Ground-state bootstrap of a Kerr oscillator with one- and two-photon driving

A bosonic mode a has, with no cut-off on the number of quanta,
  H = a†²a² − a†a + 0.25(a† + a) + 0.25(a†² + a²) − 0.25(a†³a + a†a³).
Bound its lowest eigenvalue E₀ on both sides.

Bounds, including derived ones, are rounded outwards (lower ones down, upper ones up). Widths, growth factors and percentages come from the printed numbers, and keep two significant digits.

Means are taken in a ground state, averaged over complex conjugation, so they are real. The equation of motion is
  [a, H] = −0.75a†²a + 2a†a² − 0.25a³ + 0.5a† − a + 0.25
For y(m, n) = ⟨a†ᵐaⁿ⟩, stationarity is the recursion
  −0.25(m − 3n) y(m + 2, n) + 2(m − n) y(m + 1, n + 1) − 0.25(3m − n) y(m, n + 2) + 0.25n(3n − 5) y(m + 1, n − 1) + (m − n)(m + n − 2) y(m, n) − 0.25m(3m − 5) y(m − 1, n + 1) − 0.25n y(m, n − 1) + 0.25m y(m − 1, n) + 0.25n(n − 3)(n − 1) y(m, n − 2) − 0.25m(m − 3)(m − 1) y(m − 2, n) = 0
Some of its first cases, as ⟨[O, H]⟩ = 0, are
  O = a: −0.25⟨a³⟩ + 1.25⟨a†a²⟩ − 0.5⟨a⟩ + 0.25 = 0
  O = a²: −0.5⟨a⁴⟩ + 4⟨a†a³⟩ − 1.5⟨a†²a²⟩ − 0.5⟨a†a⟩ + 0.5⟨a⟩ + 0.5 = 0
  O = a†a²: 0.25⟨a†a⁴⟩ + 0.75⟨a†²a³⟩ − 0.5⟨a³⟩ + 0.5⟨a†a²⟩ − 0.25⟨a²⟩ + 0.5⟨a†a⟩ + 0.5⟨a⟩ = 0
  O = a³: −0.75⟨a⁵⟩ + 6⟨a†a⁴⟩ − 2.25⟨a†²a³⟩ + 3⟨a³⟩ − 3⟨a†a²⟩ + 0.75⟨a²⟩ = 0
No operator lowers the ground energy, so ⟨O†[H, O]⟩ ≥ 0:
  O = a: ⟨a†a³⟩ − 2⟨a†²a²⟩ − 0.5⟨a²⟩ + ⟨a†a⟩ − 0.25⟨a⟩ ≥ 0
  O = a†: −⟨a†a³⟩ + 2⟨a†²a²⟩ − ⟨a²⟩ + 3⟨a†a⟩ + 0.25⟨a⟩ − 1 ≥ 0
  O = a†a: ⟨a†a³⟩ − ⟨a²⟩ − 0.25⟨a⟩ ≥ 0
  O = a²: 2⟨a†²a⁴⟩ − 4⟨a†³a³⟩ + 0.5⟨a†a³⟩ − 0.5⟨a†a²⟩ − 0.5⟨a²⟩ ≥ 0
  O = a†²: −2⟨a†²a⁴⟩ + 4⟨a†³a³⟩ − 10.5⟨a†a³⟩ + 24⟨a†²a²⟩ + 0.5⟨a†a²⟩ − 9.5⟨a²⟩ + 24⟨a†a⟩ + ⟨a⟩ ≥ 0

For a short certificate, H equals −1.2 + v†Gv, where the positive pivots of G's Gaussian elimination show that it is a sum of squares:
  v = (a², a†a, a, a†, 1), G = [0.223, −0.25, 0.116, 0, 0.277; −0.25, 0.777, −0.239, 0.123, −0.947; 0.116, −0.239, 0.0859, −0.027, 0.284; 0, 0.123, −0.027, 0.0311, −0.157; 0.277, −0.947, 0.284, −0.157, 1.1689], pivots ≈ 0.22, 0.50, 0.0017, 6.4×10⁻⁴, 0.0087
So E₀ ≥ −1.2. With squares only, the optimum has ⟨(a†a − 1)(a†a − 2)⟩ = −0.032, which no whole number of quanta allows. Imposing (a†a − 1)(a†a − 2) ≥ 0 and (a†a − 2)(a†a − 3) ≥ 0, chosen near the mean number of quanta that diagonalization gives, closes 7.6% of its distance from the best upper bound found below.

By themselves, squares O†O with O above degree 2 add nothing, since their leading terms can't cancel. They count in the rows that impose both ⟨O†O⟩ ≥ 0 and ⟨O†[H, O]⟩ ≥ 0, which do not use the products. The table has the least and greatest ⟨H⟩ that the constraints allow, for all O up to a degree, from exactly checked semidefinite duals. The width between them is relative to 0.615, the best upper bound's gain over the best coherent state, whose energy is about −0.527.

constraints | free moments | lower | upper | width | seconds
squares only | 8 | −1.1666 | none | — | 0.02
squares and such products | 8 | −1.1647 | none | — | 0.03
both, degree 2 | 9 | −1.1666 | −0.250 | 1.5 | 0.05
both, degree 3 | 12 | −1.1429 | −1.001 | 0.23 | 0.07
both, degree 4 | 15 | −1.141648461 | −1.1416466 | 3.0×10⁻⁶ | 0.1
both, degree 5 | 18 | −1.141648461 | −1.141648460 | 1.6×10⁻⁹ | 0.2

A trial state with 70 oscillator states gives E₀ ≤ −1.141648460. With constraints left out at degree 4, and a looser tolerance that alone can cost up to 7×10⁻⁹, each bound's distance from the opposite end of the best interval, [−1.141648461, −1.141648460], grows by the factor in brackets:

restriction | lower | upper
O above degree 2 only annihilates | −1.1485 (×6.9×10⁶) | −0.458 (×3.7×10⁵)
O above degree 2 has at most one creation operator | −1.14219 (×5.4×10⁵) | −1.083 (×32000)
⟨O†[H, O]⟩ ≥ 0 only to degree 3, stationarity kept | −1.141648464 (×4.0) | −1.141617 (×17)
⟨O†O⟩ only to degree 3 | −1.14226 (×6.1×10⁵) | −1.107 (×19000)

With ⟨H⟩ at most the trial state's energy, the constraints bound other means, beside uncertified values.

mean of | certified at degree 4 | an optimum with squares only
a†a | [1.08236, 1.08237] | 1.19
a†²a² | [0.20263, 0.20264] | 0.35
a† + a | [−1.06175, −1.06173] | −1.11
a†² + a² | [0.35321, 0.35322] | 0.48

The best coherent state, rounded to a = −0.9, gives E₀ ≤ −0.526. On the Fock states |0⟩, |1⟩, |2⟩, |3⟩, |4⟩,
  H = [0, 0.25, 0.25√2, 0, 0; 0.25, −1, 0.25√2, 0, 0; 0.25√2, 0.25√2, 0, 0.25√3, −0.5√3; 0, 0, 0.25√3, 3, 0.5; 0, 0, −0.5√3, 0.5, 8],
and the vector (−0.12, 1, −0.31, 0.04, −0.03) gives E₀ ≤ −1.1401. The ratio ⟨a†²a²⟩/⟨a†a⟩² is in [0.1729, 0.1730], so the number distribution is narrower than Poisson's.